Which excitation classes a density-matrix bound needs: H₃S⁺, (8e, 7o)

The model geometry is C3v, with these bond lengths in Å: each S–H 1.36. Angle: H1–S–H2 95°. H is the Coulomb Hamiltonian of 8 electrons in the 7 natural orbitals of a ¹A′ CASSCF/cc-pVDZ solution, with 5 inner orbitals (4 a′, 1 a″) kept full. This finite model is defined by its integrals in double precision, and its lower bounds say nothing about the continuum.

Orbitals (Cs labels; main atomic weights):
1 (a′): on S; S 3s 80%, H 1s 14%
2 (a′): σ(S–H); S 3p 75%, H 1s 23%
3 (a′): σ(S–H1); S 3p 55%, H1 1s 28%
4 (a″): σ(S–H2, S–H3); S 3p 55%, H2/H3 1s 42%
5 (a′): σ*(S–H1); S 3p 43%, H1 1s 36%
6 (a″): σ*(S–H2, S–H3); H2/H3 1s 53%, S 3p 43%
7 (a′): σ*(S–H); H 1s 55%, S 3s 19%

The determinant Φ with occupations |2222000⟩ lies at −398.9722 hartree. E is H's lowest singlet eigenvalue, in millihartree (mEh) from there, and −E will be called the correlation energy. If operators are sorted by whether each index is filled or empty in Φ, which classes tighten the lower bound?

Energy bounds are rounded outwards (lower ones down, upper ones up). The gaps and percentages that follow come from the printed numbers.

⟨H⟩ is linear in the one- and two-electron density matrices (the moments), so its minimum under conditions that every state obeys is a lower bound, here certified in interval arithmetic. The minimizing moments are called the optimum. With annihilators a, occupations n = a†a and their total N, ⟨B†B⟩ ≥ 0 for any linear combination B of monomials aa (D), a†a† (Q) or a†a (G). For aaa (T1) or a†aa (T2), the three-electron terms cancel in ⟨B†B + BB†⟩ ≥ 0. The moments are spin-invariant, and obey the sum rules ⟨X(N − 8)⟩ = ⟨XS_z⟩ = 0 for X = 1 or a†a.

Full CI (260 ¹A′ functions) gives a state Ψ with the leading weights |2222000⟩ 0.959, |2202200⟩ 0.0060, |2220020⟩ 0.0060, |2112101⟩ 0.0036, |2121011⟩ 0.0036, |2211110⟩ 0.0032 and occupations 1.994, 1.979, 1.972, 1.972, 0.031, 0.031, 0.020. Ψ proves E ≤ −56.2124 and is numerically exact, so a lower bound's gap to that is its own slack. DQG gives E ≥ −63.55 in 0.1 s, a gap of 7.3376 mEh, or 13% of the correlation energy.

Write o for an annihilator on the filled orbitals 1, 2, 3 and 4, and v for one on the empty 5, 6 and 7. The column Φ has ⟨B†B⟩, or ⟨B†B + BB†⟩, in Φ for a monomial B on distinct spin orbitals. Moments are uncertified. Barring one class of monomials from the B of DQG gives:
class | monomials | Φ | E ≥ without it | factor on the gap
oo (D) | C(8,2) = 28 | 1 | −65.22 | ×1.23
ov (D) | 8×6 = 48 | 0 | −63.74 | ×1.03
vv (D) | C(6,2) = 15 | 0 | −65.22 | ×1.23
o†o† (Q) | C(8,2) = 28 | 0 | −72.65 | ×2.24
o†v† (Q) | 8×6 = 48 | 0 | −67.55 | ×1.55
v†v† (Q) | C(6,2) = 15 | 1 | −71.26 | ×2.05
o†o (G) | 8×8 = 64 | 0 | −68.01 | ×1.61
o†v (G) | 8×6 = 48 | 0 | −99.0 | ×5.83
v†o (G) | 6×8 = 48 | 1 | −97.8 | ×5.67
v†v (G) | 6×6 = 36 | 0 | −68.18 | ×1.63

Without vv, the optimum violates D, for example on orbitals 2 [σ(S–H)], 3 [σ(S–H1)] and 7 [σ*(S–H)]. Take B₁ = a₂↓a₂↑, B₂ = a₃↓a₃↑ and B₃ = a₇↓a₇↑.
rounded mean of | Ψ | optimum
B₁†B₁ = n₂↑n₂↓ | 0.9832 | 0.9870
B₂†B₂ = n₃↑n₃↓ | 0.9804 | 0.9811
B₃†B₃ = n₇↑n₇↓ | 0.0042 | 0.0048
B₁†B₂ = a†₂↑a†₂↓a₃↓a₃↑ | 0.0046 | 0.0076
B₁†B₃ = a†₂↑a†₂↓a₇↓a₇↑ | −0.0374 | −0.0640
B₂†B₃ = a†₃↑a†₃↓a₇↓a₇↑ | −0.0307 | −0.0486
For B = B₁ + B₂ + 14B₃, the last column gives ⟨B†B⟩ = 0.9870 + 0.9811 + 196×0.0048 + 2×0.0076 − 28×0.0640 − 28×0.0486 = −0.2287, against 0.8892 in Ψ.

Without o†o†, the optimum violates Q, for example on orbitals 1 [on S], 3 [σ(S–H1)] and 5 [σ*(S–H1)]. Take B₁ = a†₅↑a†₅↓, B₂ = a†₃↑a†₃↓ and B₃ = a†₁↑a†₁↓.
rounded mean of | Ψ | optimum
B₁†B₁ = (1−n₅↑)(1−n₅↓) = 1 − n₅↑ − n₅↓ + n₅↑n₅↓ | 0.979 | 0.976
B₂†B₂ = (1−n₃↑)(1−n₃↓) = 1 − n₃↑ − n₃↓ + n₃↑n₃↓ | 0.008 | 0.006
B₃†B₃ = (1−n₁↑)(1−n₁↓) = 1 − n₁↑ − n₁↓ + n₁↑n₁↓ | 0.002 | 0.001
B₁†B₂ = a₅↓a₅↑a†₃↑a†₃↓ = a†₃↑a†₃↓a₅↓a₅↑ | −0.078 | −0.096
B₁†B₃ = a₅↓a₅↑a†₁↑a†₁↓ = a†₁↑a†₁↓a₅↓a₅↑ | −0.026 | −0.070
B₂†B₃ = a₃↓a₃↑a†₁↑a†₁↓ = a†₁↑a†₁↓a₃↓a₃↑ | 0.003 | −0.005
For B = B₁ + 4B₂ + 4B₃, the last column gives ⟨B†B⟩ = 0.976 + 16×0.006 + 16×0.001 − 8×0.096 − 8×0.070 − 32×0.005 = −0.400, against 0.403 in Ψ.

Without o†v, the optimum violates G, for example on orbitals 3 [σ(S–H1)], 4 [σ(S–H2, S–H3)], 5 [σ*(S–H1)] and 6 [σ*(S–H2, S–H3)]. Take B₁ = a†₅↓a₃↓, B₂ = a†₃↑a₅↑ and B₃ = a†₄↑a₆↑.
rounded mean of | Ψ | optimum
B₁†B₁ = n₃↓(1−n₅↓) = n₃↓ − n₃↓n₅↓ | 0.979 | 0.974
B₂†B₂ = (1−n₃↑)n₅↑ = n₅↑ − n₃↑n₅↑ | 0.009 | 0.020
B₃†B₃ = (1−n₄↑)n₆↑ = n₆↑ − n₄↑n₆↑ | 0.009 | 0.020
B₁†B₂ = a†₃↓a₅↓a†₃↑a₅↑ = a†₃↑a†₃↓a₅↓a₅↑ | −0.078 | −0.137
B₁†B₃ = a†₃↓a₅↓a†₄↑a₆↑ = a†₃↓a†₄↑a₆↑a₅↓ | 0.029 | 0.139
B₂†B₃ = a†₅↑a₃↑a†₄↑a₆↑ = −a†₄↑a†₅↑a₆↑a₃↑ | −0.005 | 0.001
For B = B₁ + 3B₂ − 3B₃, the last column gives ⟨B†B⟩ = 0.974 + 9×0.020 + 9×0.020 − 6×0.137 − 6×0.139 − 18×0.001 = −0.340, against 0.589 in Ψ.

Now add one three-index class to DQG. An eigenvalue is the least value of a condition's mean square over B with coefficients of norm 1, here at the DQG optimum (– if above −10⁻⁵).
class | monomials | Φ | eigenvalue | E ≥ | gap closed
ooo (T1) | C(8,3) = 56 | 1 | – | −63.55 | 0%
oov (T1) | C(8,2)×6 = 168 | 0 | −0.0025 | −61.76 | 24%
ovv (T1) | 8×C(6,2) = 120 | 0 | −0.0018 | −62.95 | 8.2%
vvv (T1) | C(6,3) = 20 | 1 | – | −63.55 | 0%
o†oo (T2) | 8×C(8,2) = 224 | 0 | −0.0021 | −63.16 | 5.3%
o†ov (T2) | 8×8×6 = 384 | 0 | −0.0033 | −61.85 | 23%
o†vv (T2) | 8×C(6,2) = 120 | 1 | – | −63.55 | 0%
v†oo (T2) | 6×C(8,2) = 168 | 1 | – | −63.55 | 0%
v†ov (T2) | 6×8×6 = 288 | 0 | −0.0025 | −62.33 | 17%
v†vv (T2) | 6×C(6,2) = 90 | 0 | −0.00061 | −63.44 | 1.5%

Within oov, the DQG optimum violates T1, for example on orbitals 1 [on S], 2 [σ(S–H)], 3 [σ(S–H1)], 5 [σ*(S–H1)] and 7 [σ*(S–H)]. Take B₁ = a₇↓a₃↑a₁↑, B₂ = a₅↓a₃↑a₂↑ and B₃ = a₇↓a₃↑a₂↑ (braces are anticommutators).
rounded mean of | Ψ | DQG
{B₁†, B₁} = n₁↑n₃↑n₇↓ + (1−n₁↑)(1−n₃↑)(1−n₇↓) = 1 − n₁↑ − n₃↑ − n₇↓ + n₁↑n₃↑ + n₁↑n₇↓ + n₃↑n₇↓ | 0.0064 | 0.0052
{B₂†, B₂} = n₂↑n₃↑n₅↓ + (1−n₂↑)(1−n₃↑)(1−n₅↓) | 0.0034 | 0.0032
{B₃†, B₃} = n₂↑n₃↑n₇↓ + (1−n₂↑)(1−n₃↑)(1−n₇↓) | 0.0035 | 0.0014
{B₁†, B₂} = [n₃↑ + (1−n₃↑)]a†₁↑a†₇↓a₅↓a₂↑ = a†₁↑a†₇↓a₅↓a₂↑ | 0.0000 | 0.0000
{B₁†, B₃} = [n₃↑n₇↓ − (1−n₃↑)(1−n₇↓)]a†₁↑a₂↑ = −(1 − n₃↑ − n₇↓)a†₁↑a₂↑ | −0.0015 | −0.0028
{B₂†, B₃} = [n₂↑n₃↑ − (1−n₂↑)(1−n₃↑)]a†₅↓a₇↓ = −(1 − n₂↑ − n₃↑)a†₅↓a₇↓ | −0.0022 | −0.0021
For B = B₁ + B₂ + 2B₃, the last column gives ⟨B†B + BB†⟩ = 0.0052 + 0.0032 + 4×0.0014 + 2×0.0000 − 4×0.0028 − 4×0.0021 = −0.0056, against 0.0090 in Ψ. Alone, this 3×3 block gives E ≥ −63.52, closing 0.4% of the gap.

Two classes in the same B also bring their cross terms. The best six of the 21 pairs within T1 or T2:
pair | their separate shares | E ≥ | gap closed
o†ov with v†oo | 23% and 0% | −58.90 | 63%
ooo with ovv | 0% and 8.2% | −59.84 | 51%
o†oo with v†ov | 5.3% and 17% | −60.02 | 48%
o†ov with v†ov | 23% and 17% | −60.46 | 42%
oov with ovv | 24% and 8.2% | −60.92 | 36%
o†ov with v†vv | 23% and 1.5% | −60.92 | 36%

Across o†ov and v†oo, the DQG optimum violates T2, for example on orbitals 1 [on S], 3 [σ(S–H1)], 4 [σ(S–H2, S–H3)], 5 [σ*(S–H1)], 6 [σ*(S–H2, S–H3)] and 7 [σ*(S–H)]. Take B₁ = a†₆↓a₃↑a₁↑, B₂ = a†₄↓a₇↑a₃↑ and B₃ = a†₄↓a₅↑a₃↑.
rounded mean of | Ψ | DQG
{B₁†, B₁} = n₁↑n₃↑(1−n₆↓) + (1−n₁↑)(1−n₃↑)n₆↓ = n₆↓ + n₁↑n₃↑ − n₁↑n₆↓ − n₃↑n₆↓ | 0.97101 | 0.97227
{B₂†, B₂} = n₃↑(1−n₄↓)n₇↑ + (1−n₃↑)n₄↓(1−n₇↑) | 0.01149 | 0.00935
{B₃†, B₃} = n₃↑(1−n₄↓)n₅↑ + (1−n₃↑)n₄↓(1−n₅↑) | 0.00476 | 0.00211
{B₁†, B₂} = −[n₃↑ + (1−n₃↑)]a†₁↑a†₄↓a₇↑a₆↓ = −a†₁↑a†₄↓a₇↑a₆↓ | −0.01152 | −0.02147
{B₁†, B₃} = [n₃↑ + (1−n₃↑)]a†₁↑a†₄↓a₆↓a₅↑ = a†₁↑a†₄↓a₆↓a₅↑ | −0.00618 | −0.01483
{B₂†, B₃} = [n₃↑(1−n₄↓) − (1−n₃↑)n₄↓]a†₇↑a₅↑ = (n₃↑ − n₄↓)a†₇↑a₅↑ | −0.00443 | −0.00444
For B = B₁ + 12B₂ + 24B₃, the last column gives ⟨B†B + BB†⟩ = 0.97227 + 144×0.00935 + 576×0.00211 − 24×0.02147 − 48×0.01483 − 576×0.00444 = −0.25053, against 2.24253 in Ψ. Alone, this 3×3 block gains next to nothing.

Across ooo and ovv, the DQG optimum violates T1, for example on orbitals 1 [on S], 2 [σ(S–H)], 3 [σ(S–H1)], 4 [σ(S–H2, S–H3)], 5 [σ*(S–H1)], 6 [σ*(S–H2, S–H3)] and 7 [σ*(S–H)]. Take B₁ = a₂↑a₁↓a₁↑, B₂ = a₅↓a₅↑a₂↑, B₃ = a₆↓a₅↑a₄↑ and B₄ = a₇↓a₅↑a₃↑, with {B₁†, B₃} = {B₁†, B₄} = 0.
rounded mean of | Ψ | DQG
{B₁†, B₁} = n₁↑n₁↓n₂↑ + (1−n₁↑)(1−n₁↓)(1−n₂↑) = 1 − n₁↑ − n₁↓ − n₂↑ + n₁↑n₁↓ + n₁↑n₂↑ + n₁↓n₂↑ | 0.98609 | 0.98670
{B₂†, B₂} = n₂↑n₅↑n₅↓ + (1−n₂↑)(1−n₅↑)(1−n₅↓) | 0.01348 | 0.01519
{B₃†, B₃} = n₄↑n₅↑n₆↓ + (1−n₄↑)(1−n₅↑)(1−n₆↓) | 0.00563 | 0.00586
{B₄†, B₄} = n₃↑n₅↑n₇↓ + (1−n₃↑)(1−n₅↑)(1−n₇↓) | 0.00498 | 0.00290
{B₁†, B₂} = [n₂↑ + (1−n₂↑)]a†₁↑a†₁↓a₅↓a₅↑ = a†₁↑a†₁↓a₅↓a₅↑ | −0.02637 | −0.04441
{B₂†, B₃} = [n₅↑ + (1−n₅↑)]a†₂↑a†₅↓a₆↓a₄↑ = a†₂↑a†₅↓a₆↓a₄↑ | 0.00260 | 0.00177
{B₂†, B₄} = [n₅↑ + (1−n₅↑)]a†₂↑a†₅↓a₇↓a₃↑ = a†₂↑a†₅↓a₇↓a₃↑ | 0.00446 | 0.00505
{B₃†, B₄} = [n₅↑ + (1−n₅↑)]a†₄↑a†₆↓a₇↓a₃↑ = a†₄↑a†₆↓a₇↓a₃↑ | −0.00224 | −0.00207
For B = B₁ + 14B₂ − 14B₃ − 31B₄, the last column gives ⟨B†B + BB†⟩ = 0.98670 + 196×0.01519 + 196×0.00586 + 961×0.00290 − 28×0.04441 − 392×0.00177 − 868×0.00505 − 868×0.00207 = −0.21808, against 1.94427 in Ψ. Alone, this 4×4 block gains next to nothing.

From the best pair, classes are added according to the eigenvalue that they expose at the last optimum.
added | eigenvalue | spin-adapted operators | E ≥ | gap over −E | DQG gap closed | seconds
o†ov, v†oo | −0.0046 | 210 | −58.90 | 4.8% | 63% | 0.3
v†vv | −0.0033 | 246 | −57.754 | 2.7% | 79% | 0.3
v†ov | −0.0012 | 354 | −56.736 | 0.93% | 93% | 0.6
o†oo | −0.00015 | 442 | −56.538 | 0.58% | 96% | 1.0
o†vv | −0.00009 | 490 | −56.2726 | 0.11% | 99.2% | 1.2
ooo, oov, ovv, vvv | not calculated | 637 | −56.2721 | 0.11% | 99.2% | 1.3

With 33% of the operators, o†ov and v†oo bring 64% of what all of T1 and T2 bring.